Diffusion coefficient of a generalized exclusion process with up to 2 particles a site

Each site of an infinite chain holds 0 to 2 particles. Strings of adjacent sites change at these rates:
10 ⇌ 01: 2 both ways
11 ⇌ 02: 2 forward, 1 back
20 ⇌ 11: 1 forward, 2 back
21 ⇌ 12: 3 both ways
In equilibrium the sites are independent, and 0, 1, 2 have probabilities 1/2, 1/4, 1/4. Particles are conserved, so there is no gap: if nothing else is conserved, hydrodynamics predicts that a wave of small wave number k relaxes at the rate Dk². Bound the Green–Kubo coefficient D.

Bounds are rounded outwards (lower ones down, upper ones up). Percentages come from the printed bounds, and the one after “at least” is rounded down.

The density is 3/4, and the particle number's variance per site is χ = 11/16. By the Varadhan–Spohn formula, Dχ is the infimum of ΣPc(d + δG)². The sum is over the forward moves, of probability P, rate c and particle displacement d, and δG is the change in any weighted count G of local patterns. G = 0 gives Dχ ≤ (1/8)(2) + (1/16)(2) + (1/8) + (1/16)(3) = 11/16, so D ≤ 1.

Upper bounds. Let N count a pattern, with * for any site. Scaling one count optimally removes b²/A, where b = ΣPc·d·δG and A = ΣPc·δG². For G = N(12) − N(21), the flux Pc splits by (d, δG) as (1, −1): 3/32, (1, 0): 5/16, (1, 1): 7/32, (1, 2): 1/16. The distinct gains from a pattern of up to 3 sites that contains no 0, alone or less its mirror image:
G | b | A | D ≤
N(12) | 1/8 | 33/128 | 0.9119
N(112) | 1/32 | 285/2048 | 0.9898
N(122) | 1/32 | 165/2048 | 0.9824
N(12) − N(21) | 1/4 | 9/16 | 0.8384
N(112) − N(211) | 1/16 | 51/256 | 0.9715
N(122) − N(221) | 1/16 | 33/256 | 0.9560
Together, N(12) − N(21) and N(1*2) − N(2*1) have A = [[18,−4], [−4,19]]/32 and b = (1/4, 0). The weights −A⁻¹b = (−76/163, −16/163) remove b·A⁻¹b, and give D ≤ 0.8305.

Lower bounds. Take other reversible rates a, of either sign, on the same moves, such that forward minus backward rates in a window equal h(window less its last site) − h(window less its first). Then ΣPa·δG = 0 for every G, and Cauchy–Schwarz gives Dχ ≥ (ΣPad)²/Σ(Pa²/c).
With each rule padded to 2 sites, take a = 5 for 10→01, 12 for 11→02, 6 for 20→11, 1 for 21→12. Then h = 5[1] + 6[2], where brackets test a pattern. So Dχ ≥ (35/16)²/(127/12), and D ≥ 0.6576.
With each rule padded to 4 sites, take a = 5 for 0100→0010, 6 for 0101→0011, 4 for 0102→0012, 6 for 1100→1010, 7 for 1101→1011, 5 for 1102→1012, 4 for 2100→2010, 5 for 2101→2011, 3 for 2102→2012, 8 for 0110→0020, 10 for 0111→0021, 12 for 0112→0022, 6 for 1110→1020, 8 for 1111→1021, 10 for 1112→1022, 4 for 2110→2020, 6 for 2111→2021, 8 for 2112→2022, 4 for 0200→0110, 3 for 0201→0111, 2 for 0202→0112, 5 for 1200→1110, 4 for 1201→1111, 3 for 1202→1112, 6 for 2200→2110, 5 for 2201→2111, 4 for 2202→2112, 1 for 0210→0120, 7 for 0211→0121, 2 for 0212→0122, 7 for 1210→1120, 13 for 1211→1121, 8 for 1212→1122, 2 for 2210→2120, 8 for 2211→2121, 3 for 2212→2122. Then h = 5[*1*] + [*11] − [*12] + 4[*2*] + [*21] + 2[*22] − [1*1] + [1*2] + [11*] − 4[111] − 8[112] + [12*] + 6[121] − 2[122] + [2*1] + 2[2*2] − [21*] − 8[211] − 2[212] + 2[22*] − 2[221] − 4[222]. So Dχ ≥ (61/32)²/(851/128), and D ≥ 0.7950.

Optimizing over all patterns, or all such rates, within a window:
sites | independent choices of a | D ≥ | D ≤ | seconds
2 | 2 | 0.6577 | 0.8384 | <0.01
3 | 2 | 0.6577 | 0.8272 | 0.01
4 | 8 | 0.7966 | 0.8252 | 0.1
5 | 16 | 0.8013 | 0.8248 | 0.9
6 | 54 | 0.8184 | – | 0.6

So 0.8184 ≤ D ≤ 0.8248, a width of 0.78% of the upper bound. The uncorrelated estimate G = 0 is too high by at least 21%. With the same rates at other densities (a on 5 sites, G on 4):
density | bound from G = 0 | D ≥ | D ≤
11/172 | 1.545 | 1.528 | 1.530
5/22 | 1.187 | 1.108 | 1.114
3/2 | 1.229 | 1.047 | 1.075
171/92 | 1.826 | 1.766 | 1.775